24 + 8 unequal charges on the sphere S⁵ with the Riesz repulsion 1/r²

32 classical particles lie on the unit sphere in ℝ⁶: 24 of kind A with charge q = 1 and 8 of kind B with charge q = 4. A pair at chord distance r has the energy qq′ times 1/r². Enclose the lowest total energy E₀.

Bounds are rounded outwards (lower ones down, upper ones up). Unless stated otherwise, gaps come from the printed bounds.

With t = x·y = 1 − r²/2, two unit charges have f(t) = 1/(2 − 2t). The zonal polynomials of S⁵ are P₁ = t, P₂ = (6t² − 1)/5, P₃ = (8t³ − 3t)/5, P₄ = (80t⁴ − 48t² + 3)/35, … By the addition theorem, Σ_ij z_i z_j P_k(t_ij) ≥ 0 for any weights z.

First take z = q. Then any h = Σ c_k P_k ≤ f with c₁, c₂, … ≥ 0 gives E₀ ≥ [3136c₀ − 152h(1)]/2, as Σq = 56 and Σq² = 152. That is the Delsarte–Yudin problem for M = 392/19 ≈ 20.632 equal particles. If their low multipoles vanished, a particle's partners would have Σ t^j = M⟨t^j⟩ − 1, with the uniform average ⟨t^j⟩, that is −1, 2.4386, −1, 0.2895, … The best h of degree m touches f at the nodes t of their Gauss or Radau rule, with weights w, and proves 76 Σ w f. The table uses the unrounded t and w.
m | t (w) | f(t) | lower bound
1 | −0.051 (19.63) | 0.4758 | 709.8
2 | −1 (2.34), 0.077 (17.3) | 0.2500, 0.5418 | 756.6
3 | −0.556 (6.33), 0.190 (13.3) | 0.3212, 0.6170 | 778.2

A single h touches f at the same t for all pairs, whatever their charges. Instead give pairs of the kinds a and b their own h_ab = c_ab + Σ G_k[a, b] P_k ≤ f. If the matrices G_k are positive semidefinite, each multipole term T_k = ½ Σ_ij q_i q_j G_k[a_i, a_j] P_k(t_ij) is nonnegative, and E is a constant plus Σ_pairs qq′(f − h_ab) + Σ T_k. A certificate of degree 4, checked in interval arithmetic, is
h_AA = 0.61466 + 0.7644 P₁ + 0.6954 P₂ + 0.4894 P₃ + 0.1937 P₄
h_AB = 0.59195 + 0.6579 P₁ + 0.4918 P₂ + 0.2295 P₃ + 0.0198 P₄
h_BB = 0.56933 + 0.5663 P₁ + 0.3479 P₂ + 0.1077 P₃ + 0.0021 P₄
The G_k pass an exact positivity test, with determinants 4.7×10⁻⁵, 6.2×10⁻⁵, 3.8×10⁻⁵, 1.5×10⁻⁵. The constant is qq′c_ab for each pair, less ½q² Σ_k G_k[a, a] for each particle:
E₀ ≥ 276 × 0.61466 + 768 × 0.59195 + 448 × 0.56933 − 12 × 2.1429 − 64 × 1.024 = 788.0728.

Semidefinite programs give the best certificates. The middle columns are the dual optimum's nearest shell with at least 0.05 partners, as t (partners), and are uncertified.
degree | A around A | A around B | B around B | lower bound | seconds
1 | 0.011 (23) | −0.044 (24) | −0.101 (7) | 710.8 | 0.06
2 | 0.182 (18.61) | 0.089 (22.04) | −0.015 (6.09) | 759.0 | 0.08
4 | 0.427 (10.77) | 0.223 (15.55) | 0.01 (6.12) | 788.12 | 0.2
5 | 0.419 (11.78) | 0.233 (13.77) | 0.025 (6.44) | 788.68 | 0.2
9 | 0.419 (11.78) | 0.233 (13.77) | 0.025 (6.44) | 788.68 | 0.4
16 | 0.419 (11.78) | 0.233 (13.77) | 0.025 (6.44) | 788.68 | 0.7

The best of 800 numerical descents has its nearest pairs in these ranges (up to four in a row).
pairs | t (partners) | energy of all such pairs
A around A | 0.56 to 0.37 (9.83), 0.29 (0.33), 0.08 to 0.02 (1.33), −0.05 to −0.31 (7.08) | 172.23
A around B | 0.32 to 0.1 (14.13), −0.03 (0.13), −0.28 (0.5), −0.41 to −0.46 (5) | 398.71
B around B | 0.07 to 0.03 (6), −0.81 to −0.86 (1) | 219.54
So 788.68 ≤ E₀ ≤ 790.48. Relative to the correlation energy (the 204.2 saved over random positions), the gap is 6.0% with a single h of degree 3, and with matrices 39% at degree 1, 15% at 2, 1.2% at 4, 0.88% at 5, 0.88% at 9 and 0.88% at 16.

From unrounded values, the last gap comes from f − h on AB pairs (25%), T₅ (25%), f − h on AA pairs (18%), T₄ (16%) and other terms, each no larger (16% in all). In the degree-16 certificate, the top eigenvectors of G₁, G₂, …, times the charges, weight a B 3.4, 2.71, 1.71, 0.38, −1.08 times as much as an A, against the charge ratio 4.